Sums of squares for the gap of a qutrit chain with a matrix-product ground state

On an infinite chain with the states |0⟩, |1⟩, |2⟩, Ω has amplitudes ⋯A(s₁)A(s₂)⋯, where
A(0) = [[0,1,0], [0,0,−2], [0,0,0]]
A(1) = [[0,0,0], [1,0,0], [0,1,0]]
A(2) = [[1,0,0], [0,1,0], [0,0,2]]
In H = Σhᵢ, each h = P₁ + P₂ + P₃ + P₄ + 3P₅ + 3P₆ + P₇ acts on 3 adjacent sites. The P's project on the spans of these vectors:
P₁: |000⟩
P₂: |111⟩
P₃: |001⟩ + |010⟩ + |202⟩; |100⟩ − |202⟩ + |220⟩; |010⟩ + |022⟩ + |100⟩ − |202⟩ − |220⟩; |022⟩ − 2|100⟩ − |202⟩
P₄: |020⟩ − |200⟩; |002⟩ − |020⟩ − |200⟩
P₅: |011⟩ + |101⟩ + |212⟩; |110⟩ + |122⟩ − |212⟩; |101⟩ + |110⟩ − |122⟩ − |212⟩ + |221⟩; |011⟩ + |101⟩ − |110⟩ + |122⟩ − |212⟩ + |221⟩
P₆: |012⟩ − |201⟩; |102⟩ − |210⟩; 2|012⟩ − 2|021⟩ − 2|102⟩ + 2|120⟩ + |201⟩ − |210⟩ − |222⟩; |012⟩ − |021⟩ + |102⟩ − 4|120⟩ + |210⟩
P₇: |112⟩ − |121⟩; |112⟩ + |121⟩ − |211⟩
Bound the bulk gap Δ.

All bounds are rounded outwards (lower ones down, upper ones up). The percentage width comes from the printed bounds, as does the percentage after “at least”, which is rounded down.

The entries of A(s₁)A(s₂)A(s₃) give the 3-site states that occur in Ω:
(1,1): |012⟩ + |021⟩ + |201⟩ + |222⟩
(1,2): −2|001⟩ + |010⟩ + |022⟩ + |202⟩ + |220⟩
(1,3): −4|002⟩ − 2|020⟩ − 2|200⟩
(2,1): −2|011⟩ + |101⟩ + |122⟩ + |212⟩ + |221⟩
(2,2): −2|012⟩ − 4|021⟩ + |102⟩ + |120⟩ − 2|201⟩ + |210⟩ + |222⟩
(2,3): 4|010⟩ − 8|022⟩ − 2|100⟩ − 4|202⟩ − 2|220⟩
(3,1): |112⟩ + |121⟩ + 2|211⟩
(3,2): −2|101⟩ + |110⟩ + |122⟩ + 2|212⟩ + 4|221⟩
(3,3): −4|102⟩ − 2|120⟩ − 4|210⟩ + 8|222⟩
They span 9 of 27 dimensions. Products of length 2 span all 3×3 matrices and 3 sites have exactly 9 zero-energy states. So on any longer stretch those differ only by their end indices, and Ω is the infinite chain's only one.

The transfer map E(X) = ΣA(s)XA(s)ᵀ is [[1,1,0], [1,1,4], [0,1,4]] on X₁₁,X₂₂,X₃₃, [[1,−2], [1,2]] on X₁₂,X₂₃ (likewise transposed) and 2 on X₁₃ (likewise transposed). From (x − 2)²(x² − 3x + 4)²(x³ − 6x² + 4x + 4) = 0 its top eigenvalue is λ = 5.051, with left eigenvector L = diag(1, 4.051, 15.41) and right R = diag(1, 4.051, 3.853). The next in modulus is 2, so the correlation length is 1.08.

One site has density matrix [[0.1714,0,0], [0,0.1714,0], [0,0,0.6572]]. A single mode Σₓe^(ikx)(Oₓ − ⟨O⟩)Ω is orthogonal to Ω, so Δ is at most its energy f/S, where f and S are the Fourier sums over all x of ⟨O₀†HOₓ⟩ and of the connected Cₓ = ⟨O₀†Oₓ⟩. Cₓ and S come from unrounded values. Leaving out each O that repeats a bound:
O | ⟨O⟩ | C₀, C₁, C₂ | f | k | S | Δ ≤
|0⟩⟨0| | 0.171 | 0.142, −0.0215, −0.00218 | 0.552 − 0.379 cos k − 0.0248 cos 2k | 0 | 0.0917 | 1.62
|0⟩⟨1| | 0 | 0.171, −0.0167, −0.00663 | 0.341 − 0.202 cos k − 0.0416 cos 2k | 0 | 0.116 | 0.840
|0⟩⟨2| | 0 | 0.657, 0.0658, 0.0254 | 1.385 − 0.6055 cos k + 0.001112 cos 2k | 0 | 0.8425 | 0.927
|1⟩⟨0| | 0 | 0.171, −0.0167, −0.00663 | 0.6396 − 0.3066 cos k − 0.1207 cos 2k | 0 | 0.1159 | 1.84
|1⟩⟨2| | 0 | 0.657, 0.0658, 0.0254 | 3.1575 − 1.0253 cos k − 0.059502 cos 2k | 0 | 0.84254 | 2.47
|2⟩⟨0| | 0 | 0.171, 0.0658, 0.0254 | 0.733 + 0.251 cos k + 0.0733 cos 2k | 0 | 0.357 | 2.97
|2⟩⟨1| | 0 | 0.171, 0.0658, 0.0254 | 0.391 + 0.103 cos k + 0.0721 cos 2k | 0 | 0.357 | 1.59
Optimizing a plane wave of one tensor B that replaces the A's on 1, 2, 3, 4 sites (18, 54, 162, 486 parameters, 1 s) gives Δ ≤ 0.834, 0.816, 0.793, 0.788 at k = 0.

Lower bounds. Let εₘ be the least nonzero level of m consecutive terms with open ends. Terms more than 2 apart commute, so their products are ≥ 0, and ‖h‖ ≤ 3. Squaring the block and adding its translates, as Knabe did, then gives Δ ≥ (mεₘ − 2² × 3)/(m − 2), which no length below makes positive. More flexibly, a semidefinite program makes Σᵢⱼhᵢhⱼ/(m − |i − j|) − γΣhᵢ/m + Y⊗1 − 1⊗Y ≥ 0 on the block, where Y acts on the excited states of m − 1 terms, within each class of strings that they connect. Over all translates Y cancels and only distant products are missing, so H² ≥ γH and Δ ≥ γ.
m | largest matrix | εₘ ≥ | unknowns in Y | γ | seconds
3 | 51 | 0.3207 | 458 | fails (≈ −0.11) | 0.1
4 | 141 | 0.3873 | 4210 | 0.581 | 15
5 | 393 | 0.4341 | – | not run | 0.5

What mattered at m = 4. Each version of that inequality is limited by a worst block state (uncertified), whose products at distance 0, 1, … add up to about the best γ, in units of its energy. With Y = 0 it has 25, 32, 30, 13% of its energy on successive terms, whereas Y forces equal shares.
version | % of its energy in the leading parts of h | products by distance | γ
Y = 0 | P₆: 44, P₅: 37, P₃: 17, P₄: 1, the rest: 1 | 2.628, −1.568, −2.009, 0.446 | none
no products beyond distance 2 | P₅: 46, P₆: 36, P₃: 16, P₄: 1, the rest: 1 | 2.635, −1.108, −1.597 | none
full | P₅: 39, P₆: 36, P₃: 20, P₄: 3, the rest: 2 | 2.506, −0.957, −1.482, 0.514 | 0.581
The best trial state puts 8, ≈0, 63, 25, <1, 4, ≈0% of its energy in P₁, P₂, P₃, P₄, P₅, P₆, P₇.

So 0.581 ≤ Δ ≤ 0.788, a width of 26% of the upper bound. The level ε₅ ≤ 0.4342, with 10, 15, 26, 30, 19% of its energy on successive terms, lies at least 25% below Δ: the ends put it inside the bulk gap. A ring of 9 sites has gap 0.794 (uncertified), but these bounds are for the infinite chain.